Barta's bound for the XXZ model on a ring of 13 with second-neighbour bonds

For 13 spins 1/2, H = Σ (−SᵢˣSⱼˣ − SᵢʸSⱼʸ + SᵢᶻSⱼᶻ) over 26 bonds: the path 1–2–…–13, 1–3, 1–12, 1–13, 2–4, 2–13, 3–5, 4–6, 5–7, 6–8, 7–9, 8–10, 9–11, 10–12, 11–13. Bound the lowest energy E with total Sᶻ = 1/2, and the step from E to the lowest energy with Sᶻ = 3/2.

Bounds are rounded outwards (lower ones down, upper ones up) unless marked “about”. Errors and the step's range come from the printed bounds.

Every exchange element is −1/2, though the graph has odd loops, so E ≥ min Hψ/ψ for any ψ > 0 on the 1716 configurations with 6 spins down. If a counts antiparallel bonds, ψ = 1 has Hψ/ψ = 6.5 − a. As a is at most 18 and averages 26×2×6×7/(13×12) = 14, −11.5 ≤ E ≤ −7.500.

Take ψ = tᵃ with t = 1.22. Exchanging an antiparallel bond's spins adds −½t^(the change in a) to the diagonal energy. The worst configuration at each a:
a | configurations | down spins of the worst | Hψ/ψ
18 | 91 | {1,2,5,6,9,10} | −2.5 − ½(6 + 12t⁻²) ≥ −9.532
16 | 533 | {1,2,5,7,9,11} | −1.5 − ½(4t² + 6 + 6t⁻²) ≥ −9.493
14 | 598 | {1,3,5,7,9,11} | −0.5 − ½(8t² + 6) ≥ −9.454
12 | 325 | {1,2,3,7,8,9} | 0.5 − ½(2t⁴ + 10t²) ≥ −9.158
10 | 130 | {1,2,3,4,6,8} | 1.5 − ½(2t⁴ + 6t² + 2) ≥ −6.181
8 | 26 | {1…5,7} | 2.5 − ½(2t⁴ + 5t² + t⁻²) ≥ −3.773
6 | 13 | {1…6} | 3.5 − ½(4t⁴ + 2t²) ≥ −2.420
So E ≥ −9.532. Raising t worsens the row a = 16, and lowering it a = 18. Numerically, those values of a hold 54% and 26% of the true state's weight.

For comparison, H is half the sum of the stars of 4 bonds around every site, with the minima −(4 + 2)/4, so E ≥ ½(−13×1.5) = −9.75.

The eigenvector certifies −8.82857 ≤ E ≤ −8.82856. Barta's and Rayleigh's bounds, each optimized, with parameters counted after symmetry and errors relative to that upper end:
  tᵃ (1 parameter): −9.501 (7.6%) and −8.731 (1.1%)
  a factor per bond and site (2 parameters): −9.489 (7.5%) and −8.738 (1.0%)
  + pairs at distance 2 (4 parameters): −9.227 (4.5%) and −8.817 (0.13%)
  + all pairs (5 parameters): −9.011 (2.1%) and −8.8249 (0.041%)
Rayleigh's best t is about 1.331, and at its unrounded value Barta's bound is about −11.5.

With 5 spins down, such functions give [−8.258, −8.0588]. So by them alone the step lies between −8.258 + 8.8249 = 0.5669 and −8.0588 + 9.011 = 0.9522. That sector's eigenvector certifies [−8.06225, −8.06224], and the two eigenvectors narrow the difference to [0.76631, 0.76633].